Ground-state energy of soft matter in 8 dimensions with the dome-shaped repulsion max(0, 1 − (r/2.4)²)³

Identical classical particles lie in 8 dimensions at mean density 1, with the pair energy v(r) = max(0, 1 − (r/2.4)²)³. They may coincide. Bound e₀, the infimum of the energy per particle e over all periodic configurations, with any cell and any number of particles in it.

Bounds are rounded outwards (lower ones down, upper ones up). Unless stated otherwise, gaps come from the printed bounds, and shares of the gap are rounded so that they add up.

Poisson summation gives, for any smooth and rapidly falling radial h,
e = [ĥ(0) − h(0)]/2 + ½ Σ n (v − h)(r) + ½ Σ m ĥ(k),
where n is the mean number of partners at distance r, m ≥ 0 is the Bragg intensity at |k| > 0 (1 for each reciprocal vector of a lattice), and transforms use exp(−2πik·x). The first term is Cohn and Kumar's bound if h ≤ v and ĥ ≥ 0. Numerically v̂(0) = 127.6, and v̂ dips to −0.40 at k = 0.81, so h = v isn't allowed. The E₈ crystal has its first Bragg shell at 1.414, and putting that at the dip would take (1.414/0.81)⁸ = 86 particles per site.

The best trial crystal from a wider scan, and four of its rivals, with each pair on a site costing v(0) = 1. Both v and e use the unrounded r, and e covers all shells, with the tail bounded.
crystal | per site | first three r (n) on other sites | v(r) | e, at most
E₈ | 49 | 2.3 (11760), 3.253 (105840), 3.984 (3.29×10⁵) | 0.000538, 0, 0 | 27.16397
E₈ | 48 | 2.294 (11520), 3.245 (103680), 3.974 (3.23×10⁵) | 0.000637, 0, 0 | 27.1714
E₈ | 50 | 2.306 (12000), 3.261 (108000), 3.994 (3.36×10⁵) | 0.000451, 0, 0 | 27.2057
E₈ | 47 | 2.288 (11280), 3.236 (101520), 3.964 (3.16×10⁵) | 0.000750, 0, 0 | 27.2303
E₈ | 51 | 2.312 (12240), 3.269 (110160), 4.004 (3.43×10⁵) | 0.000375, 0, 0 | 27.295

A certificate of degree 3. With x = 0.4πr² and y = πk²/0.4, the transform takes x, x², x³ times e⁻ˣ to 4 − y, 20 − 10y + y², 120 − 90y + 18y² − y³ times 0.4^(−4) e⁻ʸ. So
h = (0.995 + 0.0354x + 0.143x² − 0.0244x³) e⁻ˣ has
ĥ = 0.4^(−4) (1.0686 + 0.7306y − 0.2962y² + 0.0244y³) e⁻ʸ.
Interval arithmetic proves h ≤ v and ĥ ≥ 0. It's nearly tight at r = 0 (v = 1.000, h = 0.9950), r = 2.32 (v = 0.0002817, h = 0.0002615) and k = 0.93 (ĥ = 0.00052). With ĥ(0) = 41.742 it gives e₀ ≥ 20.3.

Higher degrees, verified in the same way, with the best of five widths. Gaps are relative to the upper bound. The shells (uncertified) are the first with a weight over 0.001 in the relaxed optimum, the cheapest n, m ≥ 0 that obey Poisson's formula to that degree. No configuration need have them.
degree | x/πr² | r (n) | k (m) | lower bound | gap | seconds (for that width)
3 | 0.4 | 0 (37.5), 2.32 (1.43×10⁴) | 0.933 (372) | 20.71 | 24% | 0.03
7 | 0.4 | 0 (45.9), 2.307 (1.24×10⁴), 3.371 (173940) | 0.881 (263), 1.285 (3642) | 25.69 | 5.4% | 0.05
15 | 0.4 | 0 (47.6), 2.299 (1.18×10⁴), 3.262 (110683) | 0.871 (242), 1.235 (2272) | 27.042 | 0.45% | 0.08
27 | 0.4 | 0 (47.7), 2.298 (1.17×10⁴), 3.251 (105309) | 0.87 (240), 1.231 (2164) | 27.1538 | 0.037% | 0.2
41 | 0.6 | 0 (47.6), 2.298 (1.17×10⁴), 3.25 (105083) | 0.87 (240), 1.231 (2160) | 27.16012 | 0.014% | 0.4
So 27.16012 ≤ e₀ ≤ 27.16397.

The gap, from unrounded values, shell by shell in the best trial state:
shell | n or m | share of gap
r = 0 | 48 | 2.4%
r = 2.3 | 11760 | 61.2%
r = 3.253 | 105840 | 4.8%
k = 0.869 | 240 | 10.2%
k = 1.23 | 2160 | 3.8%
k = 1.506 | 6720 | 0.8%
Farther shells supply 16.8%.

The last h also proves e₀ ≥ 27.66012ρ − 0.5 at every density ρ. If no two particles are closer than r₀, h ≤ v is only needed beyond it, and degree 41 gives e ≥ 27.1770 for r₀ = 0.05. So no configuration that keeps all particles 0.05 apart can reach e₀.